Temple and Schur bounds for Fe₃Cu₂ as a 5-site fragment of the triangular lattice

Sites 1, 3, 5 are Fe³⁺ (s = 5/2); sites 2, 4 are Cu²⁺ (s = 1/2). H = Σ J Sᵢ·Sⱼ over 5 bonds (model values, cm⁻¹):
J = 80 on 1–3, 3–4
J = 60 on 1–4, 2–5
J = 20 on 4–5
Bound E(S), the lowest energy of total spin S, and find the ground state's spin.

Bounds are rounded outwards (lower ones down, upper ones up), and the squared elements w and the terms of Schur's sum are rounded up. Errors and differences come from the printed numbers.

With S(…) summing spins, H is H₀ = 60 S₁·S₄ + 80 S(1,4)·S₃ + 60 S₂·S₅ plus V = 20 S₄·S₅. If S(1,4), S(1,3,4) and S(2,5) have spins a, b and c, H₀ has Kambe's levels ε = −10 a(a+1) + 40 b(b+1) + 30 c(c+1) − 920. Also 20 S₄·S₅ ≥ −20×(1/2)×(5/2 + 1) = −35.

By Weyl, a sector's nth level is at least its nth ε − 35; ρ is this bound for n = 2. Its first Kambe state has ⟨H⟩ = η ≥ E, where each bond of V adds J × projection factors × the dot product of the groups it joins. V's squared elements w to other states follow from 6j symbols, and only nonzero ones are listed. Temple gives E ≥ η − Σw/(ρ − η) if η < ρ. The Schur complement gives E ≥ L if L < ρ and Σ w/(ε − 35 − L) ≤ η − L.

S = 3/2, 16 multiplets: (a, b, c) = (3, 1/2, 2) at ε = −830, (2, 1/2, 2) at −770, (3, 3/2, 2) at −710, (2, 3/2, 2) at −650, …
  η = −830 + 20×(4/9)×(7/6)×(−3/2) = −7610/9, between −845.556 and −845.555, and ρ = −805.
  To (2, 1/2, 2) at −770: w = 20²×1715/1296 < 529.4
  To (3, 3/2, 2) at −710: w = 20²×245/648 < 151.3
  To (2, 3/2, 2) at −650: w = 20²×245/1296 < 75.62
  To (3, 3/2, 3) at −530: w = 20²×35/648 < 21.61
  To (2, 3/2, 3) at −470: w = 20²×35/1296 < 10.81
  Temple: E ≥ −845.556 − 788.74/40.555 ≥ −865.01.
  Schur: L = −857.53 works, as 529.4/52.53 + 151.3/112.53 + 75.62/172.53 + 21.61/292.53 + 10.81/352.53 ≤ 10.079 + 1.345 + 0.439 + 0.074 + 0.031 = 11.968 ≤ 11.974.

S = 5/2, 21 multiplets: (a, b, c) = (3, 1/2, 2) at ε = −830, (2, 1/2, 2) at −770, (3, 3/2, 2) at −710, (3, 1/2, 3) at −650, …
  η = −830 + 20×(4/9)×(7/6) = −22130/27, between −819.63 and −819.629, and ρ = −805.
  To (2, 1/2, 2) at −770: w = 20²×1715/2916 < 235.3
  To (3, 3/2, 2) at −710: w = 20²×1715/2916 < 235.3
  To (3, 1/2, 3) at −650: w = 20²×35/729 < 19.21
  To (2, 3/2, 2) at −650: w = 20²×1715/5832 < 117.7
  To (2, 1/2, 3) at −590: w = 20²×1225/11664 < 42.01
  To (3, 3/2, 3) at −530: w = 20²×35/1458 < 9.603
  To (2, 3/2, 3) at −470: w = 20²×35/2916 < 4.802
  Temple: E ≥ −819.63 − 663.925/14.629 ≥ −865.02.
  Schur: L = −832.18 works, as 235.3/27.18 + 235.3/87.18 + 19.21/147.18 + 117.7/147.18 + 42.01/207.18 + 9.603/267.18 + 4.802/327.18 ≤ 8.658 + 2.7 + 0.131 + 0.8 + 0.203 + 0.036 + 0.015 = 12.543 ≤ 12.55.

Diagonalization certifies −853.3069 ≤ E(3/2) ≤ −853.3068. Errors from that upper end, relative to η − E ≈ −845.555 + 853.3068 = 7.7518, with Schur and Ritz keeping the lowest Kambe states exactly:
  Weyl: ≥ −865 (151%)
  Temple: ≥ −865.01 (151%)
  1 state: ≥ −857.53 (54%), ≤ −845.555 (100%)
  2 states: ≥ −853.386 (1.0%), ≤ −852.62 (8.9%)
  3 states: ≥ −853.358 (0.66%), ≤ −853.06 (3.2%)
  5 states: ≥ −853.3082 (0.018%), ≤ −853.295 (0.15%)
Second-order perturbation theory, −845.555 − 529.4/60 − 151.3/120 − 75.62/180 − 21.61/300 − 10.81/360 ≈ −856.16, is too low by 37% of η − E.

For other spins Weyl gives E(1/2) ≥ −745 from (3, 3/2, 2), E(7/2) ≥ −745 from (3, 3/2, 2), E(9/2) ≥ −565 from (3, 3/2, 3), and no less for the rest. So S = 3/2 is lowest, by between −832.18 + 853.3068 = 21.1268 and −819.629 + 853.3069 = 33.6779 cm⁻¹.